Solvable potentials from below for a cubic potential in three dimensions

(a) A particle in three dimensions has H = −∇² + V with V = r³/4 + 4r² + r/4 (ħ²/2m = 1). E₀ < E₁ < … are its levels with angular momentum ℓ = 1. Bound the first levels from below, each by its own solvable potential, and enclose the spacing E₁ − E₀.
(b) As in (a), with V = 2r³ + 4r² + r/4.

Bounds are rounded outwards (lower ones down, upper ones up). Percentages and bounds on E₁ − E₀ come from the rounded numbers as printed.

(a) Writing ψ = rYf(r), with Y a spherical harmonic, makes f a radial function in 5 dimensions, with ∇²f = f″ + 4f′/r and weight r⁴.

By the min–max principle, V ≥ V₀ + C everywhere puts each level at least C above the matching level of V₀. The best V₀ can differ for each n.

Level n = 0. The harmonic potential V₀ = 1024r²/225 has levels eₙ = (32/15)(4n + 5). Since
  V − V₀ + 1/16 = r³/4 − 124r²/225 + r/4 + 1/16 = (1/4)r(r − 6/5)² + (11/225)(r − 9/8)² + 1/1600 ≥ 0
min–max gives E₀ ≥ 32/3 − 1/16 = 509/48.

Level n = 1. The harmonic potential V₀ = 1849r²/400 has levels eₙ = (43/20)(4n + 5). Since
  V − V₀ + 1/5 = r³/4 − 249r²/400 + r/4 + 1/5 = (1/4)r(r − 7/5)² + (31/400)(r − 48/31)² + 11/775 ≥ 0
min–max gives E₁ ≥ 387/20 − 1/5 = 383/20.

Level n = 2. The harmonic potential V₀ = 169r²/36 has levels eₙ = (13/6)(4n + 5). Since
  V − V₀ + 10/27 = r³/4 − 25r²/36 + r/4 + 10/27 = (r − 5/3)²(r/4 + 2/15) + r²/180 ≥ 0
min–max gives E₂ ≥ 169/6 − 10/27 = 1501/54.

Upper bounds. The eigenvalues of H on any two-dimensional subspace, its Ritz values, lie above E₀ and E₁ in turn. Take φ = r³ e^(−5r) and the orthogonal χ = (r − 11/10)φ. Matrix elements are taken as (g, Hh) = ∫(g′h′ + Vgh). Averaging over the normalized φ², ⟨rⁿ⁺¹⟩/⟨rⁿ⟩ = (n + 11)/10, so ⟨1/r²⟩ = 10/9, ⟨1/r⟩ = 1, ⟨r⟩ = 11/10, ⟨r²⟩ = 33/25, ⟨r³⟩ = 429/250, ⟨r⁴⟩ = 3003/1250 and ⟨r⁵⟩ = 9009/2500. Then
  (φ, Hφ) = ⟨r³/4 + 4r² + r/4 + 25 − 30/r + 9/r²⟩ = 429/1000 + 132/25 + 11/40 + 25 − 30 + 10 = 1373/125
  (φ, Hχ) = ⟨r⁴/4 + 149r³/40 − 83r²/20 + 989r/40 − 125/2 + 45/r − 99/(10r²)⟩ = 3003/5000 + 63921/10000 − 2739/500 + 10879/400 − 125/2 + 45 − 11 = 1061/5000
  (χ, Hχ) = ⟨r⁵/4 + 69r⁴/20 − 3299r³/400 + 2929r²/100 − 37879r/400 + 493/4 − 627/(10r) + 1089/(100r²)⟩ = 9009/10000 + 207207/25000 − 1415271/100000 + 96657/2500 − 416669/4000 + 493/4 − 627/10 + 121/10 = 109101/50000
  ‖χ‖² = ⟨r² − 11r/5 + 121/100⟩ = 33/25 − 121/50 + 121/100 = 11/100
The Ritz values solve (E − 1373/125)(E − 109101/5500) = 1125721/2750000, so E₀ ≤ 169513/11000 − √((48689/11000)² + 1125721/2750000) < 10.938 and E₁ ≤ 169513/11000 + √((48689/11000)² + 1125721/2750000) < 19.883.

So 10.604 ≤ E₀ ≤ 10.938 and 19.150 ≤ E₁ ≤ 19.883, which gives 8.212 ≤ E₁ − E₀ ≤ 9.279. Numerically (not certified) the levels are 10.6403, 19.2746 and 28.0242, so the lower bounds 10.604, 19.150 and 27.796 miss by 0.42%, 1.4% and 2.6% of the first spacing.

(b) Level n = 0. The harmonic potential V₀ = 64r²/9 has levels eₙ = (8/3)(4n + 5). Since
  V − V₀ + 7/8 = 2r³ − 28r²/9 + r/4 + 7/8 = (r − 1)²(2r + 7/8) + r²/72 ≥ 0
min–max gives E₀ ≥ 40/3 − 7/8 = 299/24.

Level n = 1. The harmonic potential V₀ = 121r²/16 has levels eₙ = (11/4)(4n + 5). Since
  V − V₀ + 23/16 = 2r³ − 57r²/16 + r/4 + 23/16 = 2r(r − 5/4)² + (23/16)(r − 1)² ≥ 0
min–max gives E₁ ≥ 99/4 − 23/16 = 373/16.

Level n = 2. The harmonic potential V₀ = 9r² has levels eₙ = 3(4n + 5). Since
  V − V₀ + 17/4 = 2r³ − 5r² + r/4 + 17/4 = 2r(r − 5/3)² + (5/3)(r − 191/120)² + 239/8640 ≥ 0
min–max gives E₂ ≥ 39 − 17/4 = 139/4.

Upper bounds. Take φ = r³ e^(−6r) and the orthogonal χ = (r − 11/12)φ. Averaging over the normalized φ², ⟨rⁿ⁺¹⟩/⟨rⁿ⟩ = (n + 11)/12, so ⟨1/r²⟩ = 8/5, ⟨1/r⟩ = 6/5, ⟨r⟩ = 11/12, ⟨r²⟩ = 11/12, ⟨r³⟩ = 143/144, ⟨r⁴⟩ = 1001/864 and ⟨r⁵⟩ = 5005/3456. Then
  (φ, Hφ) = ⟨2r³ + 4r² + r/4 + 36 − 36/r + 9/r²⟩ = 143/72 + 11/3 + 11/48 + 36 − 216/5 + 72/5 = 9419/720
  (φ, Hχ) = ⟨2r⁴ + 13r³/6 − 41r²/12 + 1717r/48 − 75 + 45/r − 33/(4r²)⟩ = 1001/432 + 1859/864 − 451/144 + 18887/576 − 75 + 54 − 66/5 = −211/2880
  (χ, Hχ) = ⟨2r⁵ + r⁴/3 − 389r³/72 + 2801r²/72 − 65543r/576 + 493/4 − 209/(4r) + 121/(16r²)⟩ = 5005/1728 + 1001/2592 − 55627/10368 + 30811/864 − 720973/6912 + 493/4 − 627/10 + 121/10 = 199147/103680
  ‖χ‖² = ⟨r² − 11r/6 + 121/144⟩ = 11/12 − 121/72 + 121/144 = 11/144
The Ritz values solve (E − 9419/720)(E − 199147/7920) = 44521/633600, so E₀ ≤ 75689/3960 − √((15923/2640)² + 44521/633600) < 13.08 and E₁ ≤ 75689/3960 + √((15923/2640)² + 44521/633600) < 25.16.

So 12.45 ≤ E₀ ≤ 13.08 and 23.31 ≤ E₁ ≤ 25.16, which gives 10.23 ≤ E₁ − E₀ ≤ 12.71. Numerically (not certified) the levels are 12.712, 24.121 and 36.120, so the lower bounds 12.45, 23.31 and 34.75 miss by 2.3%, 7.1% and 12% of the first spacing.